Casimir bounds for Ni₇ as a pair of butterflies sharing a body site

All 7 sites are Ni²⁺ (s = 1). H = Σ J Sᵢ·Sⱼ over 10 bonds (model values, cm⁻¹):
J = 10 on 1–2, 2–3
J = 4 on 1–4, 1–5, 2–4, 2–5, 2–6, 2–7, 3–6, 3–7
Bound E₀, the lowest of its 2187 energies, by splitting H into solvable pieces.

Bounds are rounded outwards (lower ones down, upper ones up). Gaps, the slack and its shares come from the printed numbers.

If H is a sum of pieces, E₀ is at least the sum of their lowest eigenvalues. S(A) sums the spins on the sites A, so S(A)² = Σ s(s+1) + 2Σ Sᵢ·Sⱼ. Two such spins of sizes a and b, coupled to c (written a ⊗ b → c), have S(A)·S(B) = [c(c+1) − a(a+1) − b(b+1)]/2. Images are under the 8 symmetries generated by (6 7), (4 5) and (1 3)(4 6)(5 7).

Minimizing each bond, E₀ ≥ −2×10×1×(1 + 1) − 8×4×1×(1 + 1) = −104. That would need S₂·S(1,3…7) = −6×2 = −12, below its minimum −7.

A star is a site with some of its neighbours. A linear program shares the couplings among stars:
  2 S₂·S(1,3…7) ≥ −2×1×(6 + 1) = −14
  2 S₂·S(1,3,4,5) ≥ −2×1×(4 + 1) = −10; likewise S₂·S(1,3,6,7)
  4 S₁·S(2,4,5) ≥ −4×1×(3 + 1) = −16; likewise S₃·S(2,6,7)
Pairs in several pieces get their full J: 4 + 3×2 = 10 on 1–2; 2×2 = 4 on 2–4 (and pairs equivalent by symmetry). So E₀ ≥ −14 − 2×10 − 2×16 = −66. No weights do better: ⟨Sᵢ·Sⱼ⟩ = −1.5 on 1–2, 2–3; −1.25 on 1–4, 1–5, 3–6, 3–7; −1 on 2–4, 2–5, 2–6, 2–7 obeys all such inequalities at this energy. But it makes S(1,2,4)² = 6 + 2×(−1.5 − 1.25 − 1) = −1.5, below its minimum 0.

Adding triangles:
  2 S(1,2,4)² ≥ 0; likewise S(1,2,5)², S(2,3,6)² and S(2,3,7)²
  2 S₂·S(1,3) ≥ −2×1×(2 + 1) = −6
Pairs in several pieces get their full J: 2×4 + 2 = 10 on 1–2 (and pairs equivalent by symmetry). Subtract the squares' s(s+1) terms, 24×2 = 48. So E₀ ≥ −6 − 48 = −54. Bicliques such as S(1,2)·S(4,5) gain nothing.

S(A)², S(B)² and S(A)·S(B) commute, so mixed pieces are solvable too, bonded or not:
  4 S(1,2)·S(4,5) + 5 S(1,2)² is least at 1 ⊗ 2 → 1: 4×(−3) + 5×2 = −2 [2 images]
Subtract the squares' s(s+1) terms, 20×2 = 40. So E₀ ≥ −2×2 − 40 = −44.

Any state's mean energy bounds E₀ from above. A collinear state with 2 down frustrates 1–4, 1–5, 3–6, 3–7 and gives −2×10 − 4×4 + 4×4 = −20. In a coupled state Sᵢ acts as gᵢS(A) (projection theorem), with g = 1 at first. Joining A to B adds the energy K times the product S(A)·S(B), where K = Σ J gᵢgⱼ over the bonds between them:
  Align S(2,4) to 2: g = 1/2, inner bonds 4×1 = 4.
  Align S(6,7) to 2: g = 1/2.
  S₁ with S(2,4), 1 ⊗ 2 → 1: product (2 − 2 − 6)/2 = −3, K = 10×(1/2) + 4×(1/2) = 7, energy −21; g scales by (2 − 3)/2 = −1/2 and 3/2.
  S(1,2,4) with S₃, 1 ⊗ 1 → 1: product (2 − 2 − 2)/2 = −1, K = 10×(3/4) = 7.5, energy −7.5; g scales by 1/2 and 1/2.
  S(1,2,3,4) with S(6,7), 1 ⊗ 2 → 1: product (2 − 2 − 6)/2 = −3, K = 2×4×(3/8)×(1/2) + 2×4×(1/2)×(1/2) = 3.5, energy −10.5; g scales by (2 − 3)/2 = −1/2 and 3/2.
  S(1,2,3,4,6,7) with S₅, 1 ⊗ 1 → 2: product (6 − 2 − 2)/2 = 1, K = 4×(1/8) + 4×(−3/16) = −0.25, energy −0.25.
So E₀ ≤ 4 − 21 − 7.5 − 10.5 − 0.25 = −35.25, with S = 2.

method | certified E₀ | relative gap to −39.147
10 bonds | ≥ −104.000 | 166%
+ 69 stars | ≥ −66.000 | 69%
+ 4 triangles | ≥ −54.000 | 38%
+ 2 bicliques | ≥ −54.000 | 38%
2 pieces as above | ≥ −44.000 | 12%
SDP, ⟨O†O⟩ ≥ 0 for O linear in the spins (7 moments, <0.1 s) | ≥ −52.801 | 35%
SDP, O quadratic (61 moments, <0.1 s) | ≥ −40.831 | 4.3%
collinear | ≤ −20.000 | 49%
coupled | ≤ −35.250 | 10%
diagonalization (blocks ≤ 105, <0.1 s) | −39.148 to −39.147 | 0

Uncertified ⟨Sᵢ·Sⱼ⟩, averaged over images, in the ground state (coupled state in brackets): −1.211 (−1.125) on 1–2, −0.947 (−0.719) on 1–4, 0.014 (−0.078) on 2–4. The last split's slack, −39.147 + 44 = 4.853, divides among its pieces by how far their means in that state (from unrounded correlations) exceed their minima:
piece | mean | minimum | share with images
4 S(1,2)·S(4,5) + 5 S(1,2)² | 0.43 | −2 | 100%

Diagonalization finds S = 1 for the ground state, not the coupled state's 2. It puts other total spins, led by 0, above −39.108, so at least 0.039 cm⁻¹ higher.